Inner projections for two particles on a 3-sphere, with dipolar repulsion

Two spin-½ fermions on the surface of a 3-sphere in ℝ⁴ have H = −½(∇₁² + ∇₂²) + V, with V = 10/r³ along the chord r, for unit radius. E is the lowest level of symmetry ¹D°, whose states are functions of r times (x₁y₂ − x₂y₁)(z₁ − z₂) + (x₁z₂ − x₂z₁)(y₁ − y₂).

Bounds are rounded outwards (lower ones down, upper ones up). Gaps come from the printed numbers.

Write the state as f(r) times the free state with orbital momenta 1 and 2. On f, H = 11/2 + K + V, and means ⟨…⟩ have the weight r⁶(4 − r²)^(3/2) on [0, 2]. Here Krᵏ = ¼k(k + 10) rᵏ − k(k + 5) rᵏ⁻², so Kr = −6/r + (11/4)r and Kr² = −14 + 6r². Its levels are 0, 6, 14, … ⟨Krᵏ⟩ = 0 and ⟨r⟩ = μ = (16384/3465)/π ≈ 1.505105 give ⟨r⁻¹⟩ = (11/24)μ, ⟨r²⟩ = 7/3, ⟨r³⟩ = (32/13)μ, ⟨r⁴⟩ = 6, ⟨r⁵⟩ = (256/39)μ, ⟨r⁶⟩ = 33/2 and ⟨r⁷⟩ = (4096/221)μ.

Schwarz's inequality gives V ≥ |g⟩⟨g|/⟨g²/V⟩ for any g. Choosing g = (K − ε)f makes this weaker repulsion solvable: it lifts as many of K's levels above ε as the quadratic form G = ⟨fg⟩ + ⟨g²/V⟩ has negative directions. Try f = 1, with Kf = 0 and 1/V = r³/10:
⟨r³f²⟩ = ⟨r³⟩ = (32/13)μ.
So G ≈ 0.37049ε² − ε, negative from 0 to 2.699. Hence E − 11/2 ≥ 2.699.

At ε = 3.042, one level must be lifted:
f = 1 − 2r − 0.22r²
g = 12/r + 0.038 + 0.584r − 0.65076r²
⟨fg⟩ ≈ ⟨12/r − 23.962 − 2.132r − 1.82712r² + 1.17304r³ + 0.1431672r⁴⟩ ≈ −17.95112
⟨g²/V⟩ ≈ ⟨14.4r + 0.0912r² + 1.401744r³ − 1.557386r⁴ + 0.02915982r⁵ − 0.07600877r⁶ + 0.04234886r⁷⟩ ≈ 17.95057.
G ≈ −0.00055 < 0, so E − 11/2 ≥ 3.042. Bazley's projection on 1, 2, 4, 8 and 16 of K's eigenfunctions gives 2.699, 3.024, 3.04267, 3.0427731 and 3.042778400.

Building f from the first n of 1, r, r², …, with Rayleigh–Ritz in the same, encloses E − 11/2. Gaps are relative to V's shift of this level, about 3.04.
n | lower | upper | gap | time
2 | 3.0401 | 3.0468 | 0.22% | 10 ms
3 | 3.0420 | 3.0435 | 0.049% | 10 ms
4 | 3.04265 | 3.04287 | 0.0072% | 20 ms
6 | 3.04277779 | 3.04277875 | 3.2×10⁻⁵% | 20 ms
8 | 3.04277833 | 3.04277857 | 7.9×10⁻⁶% | 30 ms
12 | 3.04277843639 | 3.04277843681 | 1.4×10⁻⁸% | 70 ms
So 8.54277843639 ≤ E ≤ 8.54277843681.